Landau levels with both Rashba and Dresselhaus coupling

An electron in the continuum plane has H = ½π² + 0.2(σ_xπ_y − σ_yπ_x) + ½(σ_xπ_x − σ_yπ_y) − 0.25σ_z, with π = p + ½(−y, x) for a field B = 1, Pauli matrices σ and ħ = m = e = 1. With n the Landau index, the parity (−1)ⁿσ_z is conserved. Enclose E, the lowest Landau level of parity −1.

Bounds, including intermediate ones, are rounded outwards (lower ones down, upper ones up). Relative gaps and percentages come from the printed numbers.

The state (n, σ_z) has energy (n + ½) − 0.25σ_z. The Rashba term joins (n, ↑) to (n + 1, ↓), with the squared element 2·1·0.2²(n + 1) = 0.08(n + 1). The Dresselhaus term joins (n, ↓) to (n + 1, ↑), with ½(n + 1). The sector is a chain with energies aᵢ and bonds bᵢ from i to i + 1:
i | n, spin | aᵢ | bᵢ²
0 | 0, ↓ | 0.75 | 0.5
1 | 1, ↑ | 1.25 | 0.16
2 | 2, ↓ | 2.75 | 1.5
3 | 3, ↑ | 3.25 | 0.32
4 | 4, ↓ | 4.75 | 2.5
5 | 5, ↑ | 5.25 | 0.48
6 | 6, ↓ | 6.75 | 3.5
7 | 7, ↑ | 7.25 | 0.64

Completing the square on the lowering operator leaves 0.5 − 0.25 − 0.08 = 0.17 for ↑ and 0.5 + 0.25 − 0.5 = 0.25 for ↓, so H ≥ 0.17.

Cutting the chain gives upper bounds. For lower bounds, Cauchy–Schwarz trades each bond b of the tail for shifts −w and −b²/w of its two sites. If the tail then stays above ε, there are at most as many levels below ε as negative pivots dᵢ = aᵢ − ε − bᵢ²/dᵢ₊₁.

Keep 3 sites, with w alternating between 0.51 and 0.08 from b₂ on. Site 3 becomes 3.25 − 0.08 − 1.5/0.51 ≥ 0.2288, and site 4 becomes 4.75 − 0.51 − 0.32/0.08 ≥ 0.2400. Every two sites these rise by 0.039 and 0. At ε = 0.2226:
  d₂ = 2.5274 − 0.51 ≈ 2.0174
  d₁ = 1.0274 − 0.16/2.0174 ≈ 0.94809
  d₀ = 0.5274 − 0.5/0.94809 ≈ 0.000024
With no negative pivots, E ≥ 0.2226. The plain cut at ε = 0.2283 has
  d₂ = 2.5217
  d₁ = 1.0217 − 0.16/2.5217 ≈ 0.958251
  d₀ = 0.5217 − 0.5/0.958251 ≈ −0.000084
With one negative pivot, E ≤ 0.2283.

Keep 6 sites, with w alternating between 0.08 and 0.51 from b₅ on. Site 6 becomes 6.75 − 0.51 − 0.48/0.08 ≥ 0.24000000, and site 7 becomes 7.25 − 0.08 − 3.5/0.51 ≥ 0.30725490. Every two sites these rise by 0 and 0.039. At ε = 0.22263103:
  d₅ = 5.02736897 − 0.08 ≈ 4.9474
  d₄ = 4.52736897 − 2.5/4.9474 ≈ 4.02205
  d₃ = 3.02736897 − 0.32/4.02205 ≈ 2.94780755
  d₂ = 2.52736897 − 1.5/2.94780755 ≈ 2.018516213
  d₁ = 1.02736897 − 0.16/2.018516213 ≈ 0.9481028244
  d₀ = 0.52736897 − 0.5/0.9481028244 ≈ 0.000000011
With no negative pivots, E ≥ 0.22263103. The plain cut at ε = 0.22263142 has
  d₅ = 5.02736858
  d₄ = 4.52736858 − 2.5/5.0273686 ≈ 4.03009054
  d₃ = 3.02736858 − 0.32/4.03009054 ≈ 2.947965897
  d₂ = 2.52736858 − 1.5/2.947965897 ≈ 2.018543155
  d₁ = 1.02736858 − 0.16/2.018543155 ≈ 0.9481034924
  d₀ = 0.52736858 − 0.5/0.9481034924 ≈ −0.0000000079
With one negative pivot, E ≤ 0.22263142.

In exact arithmetic, with gaps relative to the cyclotron energy 1:
sites | first w | lower | upper | relative gap | seconds
1 | 0.53 | 0.21 | 0.76 | 0.55 | 0.03
2 | 0.08 | 0.222 | 0.251 | 0.029 | 0.04
3 | 0.51 | 0.2226 | 0.2283 | 0.0057 | 0.04
4 | 0.08 | 0.22262 | 0.22282 | 2.0e-4 | 0.03
5 | 0.51 | 0.222630 | 0.222653 | 2.3e-5 | 0.04
6 | 0.08 | 0.22263103 | 0.22263142 | 3.9e-7 | 0.04
8 | 0.08 | 0.22263103814 | 0.22263103852 | 3.8e-10 | 0.03

The eigenstate's weights on sites 0 to 5 are about 0.6321, 0.3516, 0.0138, 0.0024, 4.7e-5 and 4.8e-6 (uncertified). They give ⟨σ_z⟩ ≈ −0.292. Second-order perturbation theory from site 0 gives 0.75 − 0.5/0.5 ≈ −0.250, which is below the best lower bound by 47% of 1.

The first three levels of each parity:
parity | level | lower | upper
+1 | 1 | 0.17548 | 0.17549
+1 | 2 | 0.98817 | 0.98818
+1 | 3 | 2.40306 | 2.40307
−1 | 1 | 0.22263 | 0.22264
−1 | 2 | 1.48232 | 1.48233
−1 | 3 | 1.96040 | 1.96041
The ground level has parity +1, and the first gap lies between 0.04714 and 0.04716, against 0.5 without spin–orbit coupling.